A parabolic quantum dot with Dresselhaus coupling in a magnetic field

An electron in the continuum plane has H = ½π² + ½r² + 1.25(σ_xπ_x − σ_yπ_y) + ½σ_z, with π = p + 0.75(−y, x) for a field B = 1.5, Pauli matrices σ and ħ = m = e = 1. Enclose E, the second level with J = L_z − σ_z/2 = 1/2.

Bounds, including intermediate ones, are rounded outwards (lower ones down, upper ones up). Relative gaps and percentages come from the printed numbers.

The Fock–Darwin frequencies are Ω = √(1 + 0.5625) = 1.25 and Ω ± B/2 = 2 and 0.5. With n₊ and n₋ circular quanta, L_z = n₊ − n₋ and the energy is 1.25 + 2n₊ + ½n₋ + ½σ_z. The coupling raises n₊ while turning ↓ to ↑, with the squared element (1.25·2)²(n₊ + 1)/1.25 = 5(n₊ + 1), and raises n₋ while turning ↑ to ↓, with 0.3125(n₋ + 1). The sector is a chain with energies aᵢ and bonds bᵢ from i to i + 1:
i | n₊, n₋, spin | aᵢ | bᵢ²
0 | 0, 0, ↓ | 0.75 | 5
1 | 1, 0, ↑ | 3.75 | 0.3125
2 | 1, 1, ↓ | 3.25 | 10
3 | 2, 1, ↑ | 6.25 | 0.625
4 | 2, 2, ↓ | 5.75 | 15
5 | 3, 2, ↑ | 8.75 | 0.9375
6 | 3, 3, ↓ | 8.25 | 20
7 | 4, 3, ↑ | 11.25 | 1.25
8 | 4, 4, ↓ | 10.75 | 25
9 | 5, 4, ↑ | 13.75 | 1.5625

Cutting the chain gives upper bounds. For lower bounds, Cauchy–Schwarz trades each bond b of the tail for shifts −w and −b²/w of its two sites. If the tail then stays above ε, there are at most as many levels below ε as negative pivots dᵢ = aᵢ − ε − bᵢ²/dᵢ₊₁.

Keep 4 sites, with w alternating between 0.26 and 2.1 from b₃ on. Site 4 becomes 5.75 − 2.1 − 0.625/0.26 ≥ 1.246, and site 5 becomes 8.75 − 0.26 − 15/2.1 ≥ 1.347. Every two sites these rise by 1.3 and 0.12. At ε = 1.158:
  d₃ = 5.092 − 0.26 ≈ 4.832
  d₂ = 2.092 − 10/4.832 ≈ 0.02246
  d₁ = 2.592 − 0.3125/0.02246 ≈ −11.32
  d₀ = −0.408 + 5/11.32 ≈ 0.034
With one negative pivot, E ≥ 1.158. The plain cut at ε = 1.233 has
  d₃ = 5.017
  d₂ = 2.017 − 10/5.017 ≈ 0.023777
  d₁ = 2.517 − 0.3125/0.023777 ≈ −10.626
  d₀ = −0.483 + 5/10.626 ≈ −0.012
With two negative pivots, E ≤ 1.233.

Keep 8 sites, with w alternating between 0.17 and 2.1 from b₇ on. Site 8 becomes 10.75 − 2.1 − 1.25/0.17 ≥ 1.2970588, and site 9 becomes 13.75 − 0.17 − 25/2.1 ≥ 1.6752380. Every two sites these rise by 0.66 and 0.12. At ε = 1.1635639:
  d₇ = 10.0864361 − 0.17 ≈ 9.916436
  d₆ = 7.0864361 − 20/9.916436 ≈ 5.0695825
  d₅ = 7.5864361 − 0.9375/5.0695825 ≈ 7.40150963
  d₄ = 4.5864361 − 15/7.40150963 ≈ 2.55982251
  d₃ = 5.0864361 − 0.625/2.55982251 ≈ 4.8422785471
  d₂ = 2.0864361 − 10/4.8422785471 ≈ 0.0212926138
  d₁ = 2.5864361 − 0.3125/0.0212926138 ≈ −12.0900148
  d₀ = −0.4135639 + 5/12.0900148 ≈ 0.00000052
With one negative pivot, E ≥ 1.1635639. The plain cut at ε = 1.1635730 has
  d₇ = 10.086427
  d₆ = 7.086427 − 20/10.08643 ≈ 5.10356
  d₅ = 7.586427 − 0.9375/5.10356 ≈ 7.402732
  d₄ = 4.586427 − 15/7.402732 ≈ 2.560148
  d₃ = 5.086427 − 0.625/2.560148 ≈ 4.84230049
  d₂ = 2.086427 − 10/4.84230049 ≈ 0.021292872
  d₁ = 2.586427 − 0.3125/0.021292872 ≈ −12.089846
  d₀ = −0.413573 + 5/12.089846 ≈ −0.0000028
With two negative pivots, E ≤ 1.1635730.

In exact arithmetic, with gaps relative to the oscillator energy 1.25:
sites | first w | lower | upper | relative gap | seconds
2 | 0.93 | 0.7 | 5.0 | 3.4 | 0.03
3 | 2.1 | 1.1 | 3.2 | 1.7 | 0.04
4 | 0.26 | 1.158 | 1.233 | 0.060 | 0.04
5 | 2.1 | 1.161 | 1.195 | 0.027 | 0.04
6 | 0.19 | 1.1635 | 1.1649 | 0.0011 | 0.04
8 | 0.17 | 1.1635639 | 1.1635730 | 7.3e-6 | 0.04
10 | 0.16 | 1.163564184 | 1.163564215 | 2.5e-8 | 0.04

The eigenstate's weights on sites 0 to 7 are about 0.0279, 9.5e-4, 0.6567, 0.2801, 0.0267, 0.0073, 2.7e-4 and 5.4e-5 (uncertified). They give ⟨σ_z⟩ ≈ −0.423. Second-order perturbation theory from site 2 gives 3.25 − 0.3125/0.5 − 10/3 ≈ −0.708, which is below the best lower bound by 150% of 1.25.

The lowest level at six values of J:
J | without the coupling | lower | upper
3/2 | 2.75 | 0.71400 | 0.71401
1/2 | 0.75 | −0.47460 | −0.47459
−1/2 | 1.25 | −0.13033 | −0.13032
−3/2 | 1.75 | 0.23408 | 0.23409
−5/2 | 2.25 | 0.61238 | 0.61239
−7/2 | 2.75 | 1.00098 | 1.00099
Of these, J = 1/2 is the lowest.